Free energy of a spin-1/2 Heisenberg cluster on an open chain of 11

Quantum spins a, b, c, d, e, f, g, h, i, j, k of size 1/2 have H = ΣJ S·S′ = a·b + c·d + e·f + g·h + i·j − 2 (b·c + d·e + f·g + h·i + j·k). With ħ and Boltzmann's constant 1, bound F = −T ln Z at T = 2.

Bounds are rounded outwards (lower ones down, upper ones up), and the gaps between them come from the printed numbers.

There are 2¹¹ = 2048 states. With X = S(S + 1) = 3/4, the means mₙ of Hⁿ over them are m₁ = 0, m₂ = ΣJ²XX′/3 = (5×(3/4)² + 5×4×(3/4)²)/3 = 75/16 and, with no triangles, m₃ = −ΣJ³XX′/6 = −(5×(3/4)² − 5×8×(3/4)²)/6 = 105/32. Exact integer traces give the next ones as 15501/256, 33645/256, 5290743/4096, 41550411/8192.

Adding angular momenta, a·b ≥ −3/4, −2 b·c ≥ −1/2, c·d ≥ −3/4, −2 d·e ≥ −1/2, e·f ≥ −3/4, −2 f·g ≥ −1/2, g·h ≥ −3/4, −2 h·i ≥ −1/2, i·j ≥ −3/4 and −2 j·k ≥ −1/2, so H ≥ −25/4. Likewise a·b ≤ 1/4, −2 b·c ≤ 3/2, c·d ≤ 1/4, −2 d·e ≤ 3/2, e·f ≤ 1/4, −2 f·g ≤ 3/2, g·h ≤ 1/4, −2 h·i ≤ 3/2, i·j ≤ 1/4 and −2 j·k ≤ 3/2, so H ≤ 35/4.

Z/2048 is the mean over the spectrum of φ(x) = exp(−(1/2)x), whose derivatives alternate in sign. A Gauss, Radau or Lobatto rule replaces the spectrum by a few weighted nodes with the same first K moments. It fixes none, one or both of those two ends as nodes, and the others are the roots of an orthogonal polynomial. By Hermite's remainder it overestimates Z if it has a node at −25/4, and otherwise underestimates it.
K = 2: Radau gives (3/28) φ(−25/4) + (25/28) φ(3/4) ≈ 2.43856 + 0.61365, so F ≥ −17.481.
   Radau gives (49/52) φ(−15/28) + (3/52) φ(35/4) ≈ 1.2317 + 0.0007, so F ≤ −15.667.
K = 3: Lobatto gives (263/4108) φ(−25/4) + 0.9078 φ(27/160) + (155/5492) φ(35/4) ≈ 1.457 + 0.834 + 0.0004, so F ≥ −16.908.
   Gauss, from the roots of 80x² − 56x − 375, gives 0.5798 φ((7 − 2√481)/20) + 0.4202 φ((7 + 2√481)/20) ≈ 1.457 + 0.118, so F ≤ −16.157.
K = 4: Radau, from the roots of 2480x² − 4832x − 9303, gives 0.019716 φ(−25/4) + 0.68197 φ(−1.1938) + 0.2983 φ(3.142) ≈ 0.4487 + 1.2388 + 0.0620, so F ≥ −16.368.
   Radau, from the roots of 21040x² + 6944x − 87015, gives 0.4719 φ(−2.205) + 0.5208 φ(1.875) + 0.007327 φ(35/4) ≈ 1.421 + 0.204 + 9×10⁻⁵, so F ≤ −16.220.
K = 5: Lobatto, from the roots of x² − 0.8144x − 3.943, gives 0.01170 φ(−25/4) + 0.5819 φ(−1.620) + 0.4022 φ(2.434) + 0.004193 φ(35/4) ≈ 0.266 + 1.308 + 0.119 + 5×10⁻⁵, so F ≥ −16.303.
   Gauss, from the roots of x³ − 2.03023x² − 11.4963x + 6.23547, gives 0.2887 φ(−2.824) + 0.5931 φ(0.5082) + 0.1182 φ(4.346) ≈ 1.185 + 0.460 + 0.013, so F ≤ −16.260.
K = 6: Radau, from the roots of x³ − 3.550x² − 8.535x + 11.94, gives 0.004482 φ(−25/4) + 0.3906 φ(−2.326) + 0.5271 φ(1.067) + 0.07778 φ(4.809) ≈ 0.102 + 1.250 + 0.309 + 0.007, so F ≥ −16.273.
   Radau, from the roots of x³ − 0.523903x² − 10.9992x + 0.00574887, gives 0.2264 φ(−3.065) + 0.5825 φ(0.0005226) + 0.18953 φ(3.5885) + 0.001558 φ(35/4) ≈ 1.048 + 0.582 + 0.032 + 2×10⁻⁵, so F ≤ −16.265.

Twenty traces took 3 s. Gaps are relative to −T ln 2048 − F, which is 1.02 at the last row's midpoint.
K | F ≥ | F ≤ | gap
6 | −16.2725 | −16.2656 | 0.68%
7 | −16.2691 | −16.2675 | 0.16%
8 | −16.26807 | −16.26784 | 0.023%
9 | −16.267952 | −16.267913 | 0.0038%
10 | −16.2679272 | −16.2679218 | 0.00053%
11 | −16.26792451 | −16.26792371 | 7.8×10⁻⁵%
For the lower bound at K = 6, the floor −5.06 from a certified diagonalization gives −16.2708.

Lieb's coherent-state bounds put Z/2048 between those of classical spins of lengths S and S + 1. On this tree they are products of sinh(u)/u over bonds, where u is |J|/T times the two lengths. The shorter spins have u = 1/8 (×5), 1/4 (×5) and the longer ones 9/8 (×5), 9/4 (×5), so −24.63 ≤ F ≤ −15.37.

The susceptibility has χT = tr M²e^(−H/T)/Z, with M = ΣSᶻ. The same rules bound that trace, on the spectrum weighted by M², and it is divided by the opposite bound on Z. The mean of M² over all states is ΣX/3 = 11/4, that of M²H is (2/9)ΣJXX′ = −5/8, and higher powers of H give 653/64, 5/16, 101079/1024, 222805/2048. With K = 12:
T | F ≥ | F ≤ | χT ≥ | χT ≤
8 | −61.281 | −61.280 | 2.807 | 2.808
4 | −31.048 | −31.047 | 2.824 | 2.825
2 | −16.268 | −16.267 | 2.757 | 2.758
1 | −9.362 | −9.361 | 2.394 | 2.396
1/2 | −6.44 | −6.40 | 1.49 | 1.65